Bounds at every coupling for a quadratic-plus-sextic potential in three dimensions

A particle in three dimensions has H = −∇² + V with V = r² + gr⁶ (ħ²/2m = 1). E₀ is its lowest energy with angular momentum ℓ = 3. Enclose E₀ for every g > 0 between two values of a single function.

Bounds are rounded outwards (lower ones down, upper ones up). Percentage gaps come from the rounded numbers as printed.

Writing ψ = r³Yf(r), with Y a spherical harmonic, makes f a radial function in 9 dimensions, with ∇²f = f″ + 8f′/r and weight r⁸.

With s = √⟨r²⟩, the uncertainty principle puts the kinetic energy at or above 81/(4s²), and ⟨r⁶⟩ ≥ s⁶. So E₀ ≥ ε(g), the minimum of Φ(s) = gs⁶ + s² + 81/(4s²). Setting Φ′ = 0 gives
  g = 27/(4s⁸) − 1/(3s⁴) and ε = 2s²/3 + 27/s²
which is the global minimum, as Φ(t) − ε = (t² − s²)²[81/(4s⁴) + g(t⁴ + 2s²t²)]/t².

The state f = e^(−ar²/2) with a = 9/(2s²) saturates the first inequality, but has ⟨r⁶⟩ = 1287/(8a³) = 143s⁶/81. So ε(g) ≤ E₀ ≤ ε(143g/81), and as g → ∞ the ratio of the bounds tends to (143/81)^(1/4) ≈ 1.15. At g = 1/10, 1 and 10, Φ is least near s = 1.610, 1.249 and 0.9472, and at 143/81 times those couplings near 1.518, 1.168 and 0.8834.

At three couplings, the last bounds on E₀ and their gap as a share of the kinetic energy are
g | lower | upper | numerical (uncertified) | kinetic energy (uncertified) | gap
1/10 | 12.14 | 13.26 | 13.11 | 8.65 | 13%
1 | 18.33 | 20.70 | 20.34 | 14.5 | 16%
10 | 30.6 | 35.2 | 34.4 | 25.4 | 18%